A particle in a convex heptagon

The vertices are A(0, 0), B(4, 2), C(9, 5), D(8, 9), E(2, 9), F(1, 6) and G(0, 2). Bound the lowest eigenvalue λ of the continuum −∇² with hard walls.

Bounds are rounded outwards (lower ones down, upper ones up), and mean energies are rounded up. Gaps and errors come from the printed bounds.

Each side has a linear function d that vanishes on it, and a point's distance from it is d/|∇d|.

side | function | length | value at (5, 6) | length/distance
AB | d₁ = 2y − x | 2√5 | 7 | 10/7
BC | d₂ = 5y + 2 − 3x | √34 | 17 | 2
CD | d₃ = 41 − 4x − y | √17 | 15 | 17/15
DE | d₄ = 9 − y | 6 | 3 | 2
EF | d₅ = 3x + 3 − y | √10 | 12 | 5/6
FG | d₆ = 4x + 2 − y | √17 | 16 | 17/16
GA | d₇ = x | 2 | 5 | 2/5

The area is S = 51, the perimeter P = 29.712, and the last column adds up to Q = 8.8577. As d₂ + 4d₄ + d₅ = 41, the inradius is R ≤ 41/(√34 + 4 + √10) ≤ 3.156. With j = 2.4048255… the first zero of J₀, the classical inequalities for convex regions give:

name | inequality | bound
Hersch | λ ≥ (π/2R)² | 0.2477
Makai | λ ≥ (πP/4S)² | 0.2093
Faber–Krahn | λ ≥ πj²/S | 0.3562
Pólya–Szegő | λ ≤ j²Q/2S | 0.5023
Pólya | λ ≤ (πP/2S)² | 0.8375

Next, |∇ψ|² = (1/10)(∂xψ − 3∂yψ)² + (1/10)(3∂xψ + ∂yψ)². The longest chords in these directions are (41/18)×(1, −3) (between E and (77/18, 13/6)) and 3×(3, 1) (between G and C). On a chord t×v, the squared derivative along v costs at least π²/t², so λ ≥ π²(162/8405 + 1/90) ≥ 0.2998.

Barta's bound is the infimum of −∇²φ/φ for a positive φ. With φ = d₁^0.5 d₂^0.5 d₃^0.8 d₄^0.7 d₅^0.4 d₆^0.5 d₇^0.4 that ratio is

1.25/d₁² + 8.5/d₂² + 2.72/d₃² + 0.21/d₄² + 2.4/d₅² + 4.25/d₆² + 0.24/d₇² − 6.5/(d₁d₂) − 1.6/(d₁d₃) + 1.4/(d₁d₄) + 2/(d₁d₅) + 3/(d₁d₆) + 0.4/(d₁d₇) − 5.6/(d₂d₃) + 3.5/(d₂d₄) + 5.6/(d₂d₅) + 8.5/(d₂d₆) + 1.2/(d₂d₇) − 1.12/(d₃d₄) + 7.04/(d₃d₅) + 12/(d₃d₆) + 2.56/(d₃d₇) − 0.56/(d₄d₅) − 0.7/(d₄d₆) − 5.2/(d₅d₆) − 0.96/(d₅d₇) − 1.6/(d₆d₇).

Exact Bernstein coefficients on 28 triangles show it to be at least 0.307. At (4, 6.3), where d = (8.6, 21.5, 18.7, 2.7, 8.7, 11.7, 4), it is 0.3083. This bound is below Faber–Krahn's.

Crouzeix–Raviart elements prove λ₂ ≥ 0.855, so Temple's bound is mean − variance/(0.855 − mean). The trial states are d₁d₂d₃d₄d₅d₆d₇ times a polynomial. The mean energy and variance below belong to the polynomial that is best for Temple, and Rayleigh's upper bound has its own.

degree | terms | mean | variance | Temple | Rayleigh | gap/Rayleigh | time
0 | 1 | 0.5211 | 0.188 | no bound | 0.5211 | – | 7 ms
1 | 3 | 0.53414 | 0.1692 | 0.0068 | 0.4917 | 99% | 7 ms
2 | 6 | 0.5311 | 0.1365 | 0.1096 | 0.4642 | 76% | 8 ms
4 | 15 | 0.5393 | 0.119366 | 0.1612 | 0.4430 | 64% | 10 ms
6 | 28 | 0.5425 | 0.10542 | 0.2051 | 0.4346 | 53% | 20 ms
8 | 45 | 0.5493 | 0.08902 | 0.2580 | 0.4306 | 40% | 40 ms

Lehmann–Goerisch with 1021 quintic finite-element functions gives 0.4259130 ≤ λ ≤ 0.4259131. Measured from the latter, Temple's error at degree 8 is about 36 times Rayleigh's. At F, with 175.6°, ψ grows as r^1.03, but these polynomials as r².